A one-dimensional mixture of three Bose gases with contact repulsion

Spinless particles fill an infinite line, with ħ = 1, total density 1 and pair potentials λc δ(x − x′). We bound the ground-state energy per particle, E, at λ = 0.05, 0.1, 0.5 and 2.

Species | Density | Mass | c with A | c with B | c with C
A (boson) | 0.1 | 1 | 4 | 2 | 2
B (boson) | 0.2 | 1 | 2 | 6 | 1
C (boson) | 0.7 | 1 | 2 | 1 | 2

Bounds on E and e(γ) are rounded outwards (lower ones down, upper ones up). Gaps come from the printed numbers.

A Lieb–Liniger gas of density n, inverse mass μ and coupling g has the energy density μn³e(γ)/2, with γ = g/(μn). Here e rises from γ at weak coupling to π²/3, and is enclosed from its integral equation, at the unrounded γ. The lowest state of any symmetry is bosonic, so this is a lower bound for any set of species that share μ and g. Split H into such pieces, where the μ's of those that hold a species add to at most its 1/mass, and the g's of those that hold a pair to at most its λc. The pieces' energies add to a lower bound.

λ | Piece | n | μ | g | γ | e(γ) ≥ | Energy
0.05 | ABC | 1 | 0.42 | 0.05 | 0.119 | 0.102532 | 0.0215317
0.05 | AB | 0.3 | 0.1 | 0.05 | 1.67 | 0.928353 | 0.0012533
0.05 | AC | 0.8 | 0.479 | 0.05 | 0.130 | 0.111578 | 0.0136821
0.05 | A | 0.1 | 0.001 | 0.05 | 500 | 3.26370 | 0.0000016
0.05 | B | 0.2 | 0.48 | 0.2 | 2.08 | 1.07888 | 0.0020714
So E ≥ 0.03854.
0.1 | ABC | 1 | 0.44 | 0.1 | 0.227 | 0.1846 | 0.04061
0.1 | AB | 0.3 | 0.089 | 0.1 | 3.75 | 1.530 | 0.00184
0.1 | AC | 0.8 | 0.468 | 0.099 | 0.264 | 0.2112 | 0.02530
0.1 | A | 0.1 | 0.003 | 0.101 | 337 | 3.251 | 5×10⁻⁶
0.1 | B | 0.2 | 0.471 | 0.4 | 4.25 | 1.633 | 0.00308
0.1 | C | 0.7 | 0.092 | 0.001 | 0.0155 | 0.01472 | 0.00023
So E ≥ 0.0710. Unused coupling: AC 0.001.
0.5 | ABC | 1 | 0.53 | 0.5 | 0.943 | 0.6111 | 0.16194
0.5 | AC | 0.8 | 0.465 | 0.5 | 1.34 | 0.7969 | 0.09486
0.5 | A | 0.1 | 0.005 | 1 | 2000 | 3.283 | 0.00001
0.5 | B | 0.2 | 0.47 | 2.5 | 26.6 | 2.848 | 0.00535
So E ≥ 0.2621. Unused coupling: AB 0.5.
2 | ABC | 1 | 0.61 | 2 | 3.28 | 1.422 | 0.4337
2 | AC | 0.8 | 0.389 | 2 | 6.43 | 1.974 | 0.1966
2 | A | 0.1 | 0.001 | 4 | 40000 | 3.288 | 2×10⁻⁶
2 | B | 0.2 | 0.39 | 10 | 128 | 3.189 | 0.0050
So E ≥ 0.635. Unused coupling: AB 2.

From above, a group of species shares one Lieb–Liniger wavefunction, with μ averaged over its particles and g over its pairs. Groups that overlap are independent, and add the mean field λc n n′ for each two of their species.

λ | Group | n | μ | g | γ | e(γ) ≤ | Energy
0.05 | AC | 0.8 | 1 | 13/128 | 0.127 | 0.1088 | 0.027853
0.05 | B | 0.2 | 1 | 0.3 | 1.50 | 0.8624 | 0.003450
Mean field adds 0.009000, so E ≤ 0.04031.
0.1 | AC | 0.8 | 1 | 13/64 | 0.254 | 0.2038 | 0.05217
0.1 | B | 0.2 | 1 | 0.6 | 3.00 | 1.353 | 0.00541
Mean field adds 0.01800, so E ≤ 0.0756.
0.5 | AC | 0.8 | 1 | 65/64 | 1.27 | 0.7646 | 0.19574
0.5 | B | 0.2 | 1 | 3 | 15.0 | 2.572 | 0.01029
Mean field adds 0.09000, so E ≤ 0.2961.
2 | ABC | 1 | 1 | 3.8 | 3.80 | 1.543 | 0.7715
So E ≤ 0.772.

Method | λ = 0.05 | λ = 0.1 | λ = 0.5 | λ = 2
E ≥, pieces of one species (0.08 s per λ) | 0.02477 | 0.0449 | 0.1544 | 0.336
E ≥, pieces of up to two species (0.07 s) | 0.03549 | 0.0652 | 0.2363 | 0.550
E ≥, pieces of up to three species (0.07 s) | 0.03854 | 0.0710 | 0.2621 | 0.635
E ≤, all independent | 0.04078 | 0.0770 | 0.3145 | 0.977
E ≤, one group | 0.04158 | 0.0786 | 0.3073 | 0.772
E ≤, all apart | 0.05884 | 0.1090 | 0.3932 | 0.888
E ≤, best grouping | 0.04031 | 0.0756 | 0.2961 | 0.772
best gap/upper bound | 4.4% | 6.1% | 11% | 18%